Ground-state bootstrap of four planar rotors with antiferromagnetic coupling

The angles φⱼ have period 2π, and nⱼ = −i ∂/∂φⱼ has no cut-off. H = n₁² + n₂² + n₃² + n₄² + V, with
  V = −4 cos 2φ₁ + 3 cos(φ₁ − φ₄) + 3 cos(φ₁ − φ₃) + 3 cos(φ₁ − φ₂) − 4 cos 2φ₂ + 3 cos(φ₃ − φ₄).
Bound the ground energy E₀ on both sides.

Bounds are rounded outwards (lower ones down, upper ones up). Gaps and growth factors come from the printed numbers.

The ground state is invariant under (φ₁, φ₂, φ₃, φ₄) → (−φ₁, −φ₂, −φ₃, −φ₄), (φ₁, φ₂, φ₃, φ₄) → (φ₁ + π, φ₂ + π, φ₃ + π, φ₄ + π) and (φ₃, φ₄) → (φ₄, φ₃). For an angle θ, write i[H, θ] = 2κm with [θ, m] = i, and V′ = i[m, V]. The stationarity of m sin tθ is the recursion 2κt⟨m cos tθ m⟩ = ⟨V′ sin tθ⟩ − ½κt³⟨cos tθ⟩. For instance, at t = 1:
  θ = 2φ₁: κ = 4, m = 0.5n₁, V′ = 4 sin 2φ₁ − 1.5 sin(φ₁ − φ₄) − 1.5 sin(φ₁ − φ₃) − 1.5 sin(φ₁ − φ₂)
    ⟨m cos θ m⟩ = (8 − 8⟨cos 2φ₁⟩ − 3⟨cos(φ₁ + φ₂)⟩ − 3⟨cos(φ₁ + φ₃)⟩ − 3⟨cos(φ₁ + φ₄)⟩ − 8⟨cos 4φ₁⟩ + 3⟨cos(3φ₁ − φ₄)⟩ + 3⟨cos(3φ₁ − φ₃)⟩ + 3⟨cos(3φ₁ − φ₂)⟩)/32
  θ = φ₁ − φ₄: κ = 2, m = 0.5n₁ − 0.5n₄, V′ = 4 sin 2φ₁ − 3 sin(φ₁ − φ₄) − 1.5 sin(φ₁ − φ₃) − 1.5 sin(φ₁ − φ₂) − 1.5 sin(φ₃ − φ₄)
    ⟨m cos θ m⟩ = (−6 + 8⟨cos(φ₁ + φ₄)⟩ − 4⟨cos(φ₁ − φ₄)⟩ − 3⟨cos(φ₁ − φ₃)⟩ − 3⟨cos(φ₂ − φ₄)⟩ − 3⟨cos(φ₃ − φ₄)⟩ − 8⟨cos(3φ₁ − φ₄)⟩ + 6⟨cos(2φ₁ − 2φ₄)⟩ + 3⟨cos(2φ₁ − φ₃ − φ₄)⟩ + 3⟨cos(2φ₁ − φ₂ − φ₄)⟩ + 3⟨cos(φ₁ + φ₃ − 2φ₄)⟩)/16

For a real periodic F, H is the local energy ε = (H exp F)/exp F plus a positive form in the operators ∂ⱼ − ∂ⱼF. Take
  F = 0.45 cos 2φ₁ − 0.56 cos(φ₁ − φ₄) − 0.56 cos(φ₁ − φ₃) − 0.28 cos(φ₁ − φ₂) + 0.56 cos 2φ₂ − 0.5 cos(φ₃ − φ₄)
  ∂₁F = −0.9 sin 2φ₁ + 0.56 sin(φ₁ − φ₄) + 0.56 sin(φ₁ − φ₃) + 0.28 sin(φ₁ − φ₂)
  ∂₂F = −0.28 sin(φ₁ − φ₂) − 1.12 sin 2φ₂
  ∂₃F = −0.56 sin(φ₁ − φ₃) + 0.5 sin(φ₃ − φ₄)
  ∂₄F = −0.56 sin(φ₁ − φ₄) − 0.5 sin(φ₃ − φ₄)
  ε = −1.9878 − 2.2 cos 2φ₁ + 0.5656 cos(φ₁ + φ₂) + 0.504 cos(φ₁ + φ₃) + 0.504 cos(φ₁ + φ₄) + 1.6 cos(φ₁ − φ₄) + 1.6 cos(φ₁ − φ₃) + 2.44 cos(φ₁ − φ₂) − 1.76 cos 2φ₂ − 0.1568 cos(φ₂ − φ₄) − 0.1568 cos(φ₂ − φ₃) + 1.6864 cos(φ₃ − φ₄) + 0.405 cos 4φ₁ − 0.504 cos(3φ₁ − φ₄) − 0.504 cos(3φ₁ − φ₃) − 0.252 cos(3φ₁ − φ₂) + 0.3136 cos(2φ₁ − 2φ₄) + 0.3136 cos(2φ₁ − φ₃ − φ₄) + 0.3136 cos(2φ₁ − 2φ₃) + 0.1568 cos(2φ₁ − φ₂ − φ₄) + 0.1568 cos(2φ₁ − φ₂ − φ₃) + 0.0784 cos(2φ₁ − 2φ₂) + 0.28 cos(φ₁ + φ₃ − 2φ₄) + 0.28 cos(φ₁ − 2φ₃ + φ₄) − 0.3136 cos(φ₁ − 3φ₂) + 0.6272 cos 4φ₂ + 0.25 cos(2φ₃ − 2φ₄)
A sum of squares proves ε ≥ −9.6, so E₀ ≥ −9.6.

At level L, an operator O combines products of up to L of V's exponentials, and of up to L − 1 with one nⱼ. Every state has ⟨O†O⟩ ≥ 0, and the ground state is stationary and has ⟨O†[H, O]⟩ ≥ 0 too. The least and greatest ⟨H⟩ that they allow bound E₀, by exactly checked semidefinite duals. The gap is from the lower bound to the best trial energy, relative to the zero-point energy, E₀ − min V ≈ 7.70.

L | operators | lower, from ⟨O†O⟩ alone | lower | upper | gap | seconds
1 | 17 | −8.82 | −8.55 | none | 0.098 | 0.2
2 | 127 | −7.872 | −7.837 | −0.53 | 0.0053 | 64

Trial states give E₀ ≤ −7.41 (a product state) and E₀ ≤ −7.796 (all |nⱼ| ≤ 9). With constraints left out at level 2:

restriction | lower | distance from the best trial energy grows by
no exponential multiplies an nⱼ | −7.96 | ×4.0
no product of two exponentials | −7.94 | ×3.5
no new operator uses φ₁ − φ₄ or φ₁ − φ₃ | −8.01 | ×5.2

The constraints bound other means too. The last two columns are uncertified.

mean of | certified at level 2, with ⟨H⟩ ≤ the trial energy | an optimum of ⟨O†O⟩ ≥ 0 at level 1 | product state
cos(φ₁ − φ₂) | [−0.841, −0.816] | −0.84 | −0.83
cos(φ₁ − φ₃) | [−0.471, −0.371] | −0.44 | −0.42

Second-order perturbation theory gives −13.00, which is provably too low. The harmonic approximation min V + ½Σω, with min V ≈ −15.5 and ω ≈ 1.60, 3.00, 5.87, 6.93, gives −6.8, which is provably too high.